A two-dimensional donor in a disc with a magnetic field and a Robin wall: Temple and Lehmann bounds

In effective atomic units, H = ½(−i∇ + A)² − 1/r acts in the 2D continuum region r < 2, with ∂ψ/∂r = ½ψ at r = 2. The vector potential A_φ = r describes a uniform field B = 2. States go as e^(imφ). Enclose E, the second level with m = −2. Levels are counted within that sector.

Bounds, including intermediate ones, are rounded outwards (lower ones down, upper ones up). Gaps and percentages come from the printed numbers.

If E < ρ ≤ E₃, the third level, then (H − E)(H − ρ) ≥ 0. That gives Temple's E ≥ ⟨H⟩ − variance/(ρ − ⟨H⟩) whenever ⟨H⟩ < ρ. Here ½(m/r + A_φ)² = 2/r² − 2 + ½r². A polynomial with two nodes whose local energy Hψ/ψ is proved to exceed 9.7 shows that E₃ does too. Take ρ = 9.7.

Put r = 2x and write the radial function as r² f(x). On 0 < x < 1,
  Hf = [−x f″ − 5f′ − (4 + 16x − 16x³)f]/(8x).
The measure is x⁵ dx, and f needs f′(1) = −f(1). The first three basis functions are
  f₁ = 2 − x,  Hf₁ = −(3/8)/x − 7/2 + 2x + 4x² − 2x³
  f₂ = 3x − 2x²,  Hf₂ = −(15/8)/x + 3/2 − 5x + 4x² + 6x³ − 4x⁴
  f₃ = 4x² − 3x³,  Hf₃ = −6 + (47/8)x − (13/2)x² + 6x³ + 8x⁴ − 6x⁵
i, j | ⟨fᵢ, fⱼ⟩ | ⟨fᵢ, Hfⱼ⟩ | ⟨Hfᵢ, Hfⱼ⟩
1, 1 | 37/168 | −613/5040 | 36331/295680
1, 2 | 103/504 | −5701/55440 | 555931/3843840
2, 2 | 23/120 | −883/11088 | 195823/1048320
1, 3 | 17/90 | −3827/44352 | 107617/640640
2, 3 | 59/330 | −172607/2882880 | 20411/88704
3, 3 | 37/220 | −26501/720720 | 636191/2096640

The 2×2 secular equation 171820ε² − 453299ε − 341382 = 0 has roots −0.61141 and 3.2497 (rounded up), so E ≤ 3.2497. Lehmann's vector, which maximizes the Temple bound, is near
  f = 11f₁ − 12f₂ = 22 − 47x + 24x²,
  Hf = (147/8)/x − 113/2 + 82x − 4x² − 94x³ + 48x⁴,
with ⟨H⟩ = 53401/16434 ≈ 3.249 and variance 1.533. Subtracting 1.533/6.451 ≈ 0.238 gives E ≥ 3.011.
The 3×3 secular equation ε³ − 12.7739ε² + 24.0229ε + 19.6967 ≈ 0 has roots −0.61153, 3.1454 and 10.241 (rounded up), so E ≤ 3.1454. Lehmann's vector is near
  f = 19f₁ − 29f₂ + 9f₃ = 38 − 106x + 94x² − 27x³,
  Hf = (189/4)/x − 164 + (1887/8)x − (197/2)x² − 158x³ + 188x⁴ − 54x⁵,
with ⟨H⟩ = 217128/68965 ≈ 3.14838 and variance 0.50461. Subtracting 0.50461/6.5516 ≈ 0.07702 gives E ≥ 3.0713.

More polynomials close the gap, which is given relative to Δ = E₃ − E ≈ 6.58:
functions | Ritz upper | Temple with Ritz's vector | Lehmann lower | gap/Δ | seconds
2 | 3.25 | 3.01 | 3.01 | 0.036 | 0.003
3 | 3.146 | 3.071 | 3.074 | 0.011 | 0.004
4 | 3.1216 | 3.1088 | 3.1176 | 6.1e-4 | 0.005
5 | 3.11939 | 3.11890 | 3.11909 | 4.6e-5 | 0.006
7 | 3.11933021 | 3.11932957 | 3.11932975 | 7.0e-8 | 0.01

At ρ = 9.7, raising the lower bound from 3.074 to 3.11932975 closes 63% of the 3-function gap.

Local-energy bounds on the lowest level at five values of m:
m | lower | upper
1 | 1.4783 | 1.4784
0 | −1.8490 | −1.8489
−1 | −0.5217 | −0.5216
−2 | −0.6116 | −0.6115
−3 | −0.5251 | −0.5250
So E lies above the lowest levels of m = 1, 0, −1, −2 and −3.